The saturation field of the spin-2 Heisenberg J₁–J₂ chain

Each site n ∈ ℤ has a spin Sₙ of length 2 (ħ = 1), and

H = H₀ − h Sᶻ_total, with H₀ = Σₙ [−Sₙ·Sₙ₊₁ + 1.5 Sₙ·Sₙ₊₂].

Bracket h_sat, the least h at which the polarized state is a ground state.

Bounds are rounded outwards (lower ones down, upper ones up), sometimes with a tiny safety margin. Excesses come from the printed numbers, and the one after “up to” is rounded up.

The polarized state has ⟨H₀⟩ = −4 + 1.5 × 4 = 2 per site. A magnon (one spin lowered by a step) of momentum k costs h + T(k), with T(k) = −2 − 4 cos k + 6 cos 2k.

With u = cos k, h + T = h + 12u² − 4u − 8. This is h at k = 0 and h + 8 at k = π. Over all k, the largest root in h occurs at cos k = 1/6. Below it a magnon lowers the energy, so h_sat ≥ h₁ = 25/3, where h + T = 12(u − 1/6)².

For each spin let ν = s − Sᶻ and β = S⁺/√(2s). Then, summing the quadratic form over sites, H = const + β†(h + T)β + V, with

V = Σₙ [−νₙνₙ₊₁ + 1.5 νₙνₙ₊₂ + (h − 2) νₙ(νₙ − 1)/4].

At h = 25/3, with |A|² = A†A, β†(h + T)β = Σₙ [(1/12) |3S⁺ₙ − S⁺ₙ₊₁ + 3S⁺ₙ₊₂|²]. Magnons attract through νₙνₙ₊₁, so h₁ might not suffice.

N magnons that change H₀ by E prove h_sat ≥ −E/N. A site named twice is lowered twice. On Bloch sums of the magnon pairs S₁S₂, S₁S₄, S₁S₆ and S₁S₈ with momentum π, H₀ changes by [[−11, 6, 0, 0], [6, −4, 6, 0], [0, 6, −4, 6], [0, 0, 6, −4]], with lowest level at most −15.7417, so h_sat ≥ 7.8708, not yet above h₁. Each row below limits the span from the first magnon to the last, in sites, which cramps the larger N.

N | greatest span | states | momentum | mean span | h_sat ≥ | above h₁?
2 | 48 | 49 | 0.89π | 18.6 | 8.3058 | no
3 | 24 | 325 | 0.65π | 12.4 | 8.1936 | no
4 | 12 | 455 | 0.18π | 7.4 | 7.7957 | no
5 | 8 | 494 | 0.27π | 5.5 | 7.1696 | no
6 | 6 | 449 | 0.73π | 4.4 | 6.4487 | no

From above, H is the sum of the translates of

K = −(1/2) (S₁·S₂ + S₂·S₃) + (3/2) S₁·S₃ − h[(1/3) (Sᶻ₁ + Sᶻ₂ + Sᶻ₃)],

whose polarized state lies below all its states with 1, 2, 3 and 4 magnons beyond h ≈ 15.00000, 12.750, 10.500 and 8.250 respectively (no larger number needs more than the highest of these), so h_sat ≤ 15.00001. Longer runs of sites, and added terms that cancel between translates, give these upper bounds:

cluster | equal shares | best terms added | excess over 25/3 | time
S₁S₂S₃ | 15.00001 | 8.50001 | 2.0% | 0.2 s
S₁…S₄ | 9.735 | 8.50001 | 2.0% | 0.9 s

So 25/3 ≤ h_sat ≤ 8.50001, which leaves open an excess of up to 2.1% over h₁. The upper bound comes from the row S₁S₂S₃, by a separate certificate that is not printed.

With coupling g on Sₙ·Sₙ₊₂:

g | h₁ | reached at | best upper bound on S₁S₂S₃
0.375 | 1/3 | cos k = 2/3 | 0.3437
0.75 | 8/3 | cos k = 1/3 | 2.6700
2.25 | 128/9 | cos k = 1/9 | 14.5001
3 | 121/6 | cos k = 1/12 | 20.5001
4.5 | 289/9 | cos k = 1/18 | 32.5001